Bound states of a network with six attractive vertices and four leads

The wires are AB, AC, BJ, CD, CE, DF, DG, FH, GH, HI, IJ of length 1. Half-infinite leads start at F (two of them), G and I. A continuous ψ has the energy ∫ψ′² + Σαψ(vertex)², with α = −1 at A, B, E, F, G and J; α = 0 at C, D and I; α = 2 at H. Count the levels λ = −κ² below the continuum, and bound them.

Bounds on λ and κ are rounded outwards (lower ones down, upper ones up), and for the supersolution κ coth κℓ is rounded down and κ/sinh κℓ up. Percentages and factors come from the printed bounds, and are rounded up.

For given vertex values, named after the vertices, the least energy is approached with ψ linear on the wires and nearly constant on the leads:

A² + B² + 3C² + 3D² + F² + G² + 5H² + 2I² + J² − 2AB − 2AC − 2BJ − 2CD − 2CE − 2DF − 2DG − 2FH − 2GH − 2HI − 2IJ
= (A − B − C)² + (F − D − H)² + (G − D − H)² + (D − C − 2H)² − (H + 2C + I)² + 3(I + 2C/3 − J/3)² + (2/3)(J − 3B/2 + C)² − (3/2)B² + 3(C − E/3)² − (1/3)E².

With three negative squares, there are exactly three negative levels.

Cutting every wire at its midpoint lowers all levels, and forcing ψ = 0 at a vertex's neighbours raises the lowest. Either way, each attractive vertex is left at the centre of a star, whose κ solves one equation.

vertex | cut star | pinned star
A, B, J | κ[2 tanh(κ/2)] = 1, κ ≤ 1.044 | unbound: Σ1/ℓ = 2 ≥ 1
E | κ[tanh(κ/2)] = 1, κ ≤ 1.544 | unbound: Σ1/ℓ = 1 ≥ 1
F | κ[2 + 2 tanh(κ/2)] = 1, κ ≤ 0.416 | unbound: Σ1/ℓ = 2 ≥ 1
G | κ[1 + 2 tanh(κ/2)] = 1, κ ≤ 0.624 | unbound: Σ1/ℓ = 2 ≥ 1

So λ₁ ≥ −2.39. No pinned star binds, though the network does.

For given vertex values, the least energy plus κ²∫ψ² is a quadratic form. Its matrix Q has the diagonal α + κ×(leads) + Σκ coth κℓ and the off-diagonals −κ/sinh κℓ. At κ = 0.95, (κ coth κℓ, κ/sinh κℓ) is (1.284, 0.865) for ℓ = 1. Rounded down and applied to (36, 32, 33, 9, 101, 3, 4, 2, 6, 21), Q gives

A: 1.568×36 − 0.865×(32 + 33) = 0.223
B: 1.568×32 − 0.865×(36 + 21) = 0.871
C: 3.852×33 − 0.865×(36 + 9 + 101) = 0.826
D: 3.852×9 − 0.865×(33 + 3 + 4) = 0.068
E: 0.284×101 − 0.865×33 = 0.139
F: 3.468×3 − 0.865×(9 + 2) = 0.889
G: 2.518×4 − 0.865×(9 + 2) = 0.557
H: 5.852×2 − 0.865×(3 + 4 + 6) = 0.459
I: 3.518×6 − 0.865×(2 + 21) = 1.213
J: 1.568×21 − 0.865×(32 + 6) = 0.058

Such a positive vector with no negative row (a supersolution) makes Q positive semidefinite, so λ₁ ≥ −0.9025. In general Q has one negative pivot for each level below −κ². Take the pivots from A to J.

At κ = 0.943 they are 1.56, 1.08, 3.15, 3.60, 0.026, 3.11, 2.13, 5.17, 3.36, 0.011, and at 0.942 the negative one is J's −0.025, so −0.8893 ≤ λ₁ ≤ −0.8873.
At κ = 0.705 they are 1.32, 0.678, 2.23, 3.10, −0.268, 2.50, 1.78, 4.57, 2.84, 0.0021, and at 0.704 the negative ones are E's −0.27 and J's −0.0025, so −0.4971 ≤ λ₂ ≤ −0.4956.
At κ = 0.0691 they are 1.00, 0.0079, −123, 3.01, 0.0097, 0.809, 0.604, 0.482, 0.00068, −440, and at 0.069 the negative ones are C's −123, I's −0.0068 and J's −71, so −0.004775 ≤ λ₃ ≤ −0.004761.

Against those upper bounds, κ² of the deepest cut stars overstates the binding energies by at most a factor of 2.7, a factor of 2.2 and a factor of 229, and the supersolution, with κ set just above the numerical ground state's, overstates the first by at most 1.8%.

With R the inverse of the zero-energy form's matrix, changing one α by −1/Rᵥᵥ makes that form singular, and a level passes through zero.

vertex | α | Rᵥᵥ | the count becomes
A | −1 | 1/3 | 4 for α < −4
B | −1 | −2/3 | 2 for α ≥ 1/2
C | 0 | 0 | 3 for every α
D | 0 | −5/3 | 2 for α ≥ 3/5
E | −1 | −3 | 2 for α ≥ −2/3
F | −1 | −4 | 2 for α ≥ −3/4
G | −1 | −4 | 2 for α ≥ −3/4
H | 2 | −2/3 | 2 for α ≥ 7/2
I | 0 | 1/3 | 4 for α < −3
J | −1 | 0 | 3 for every α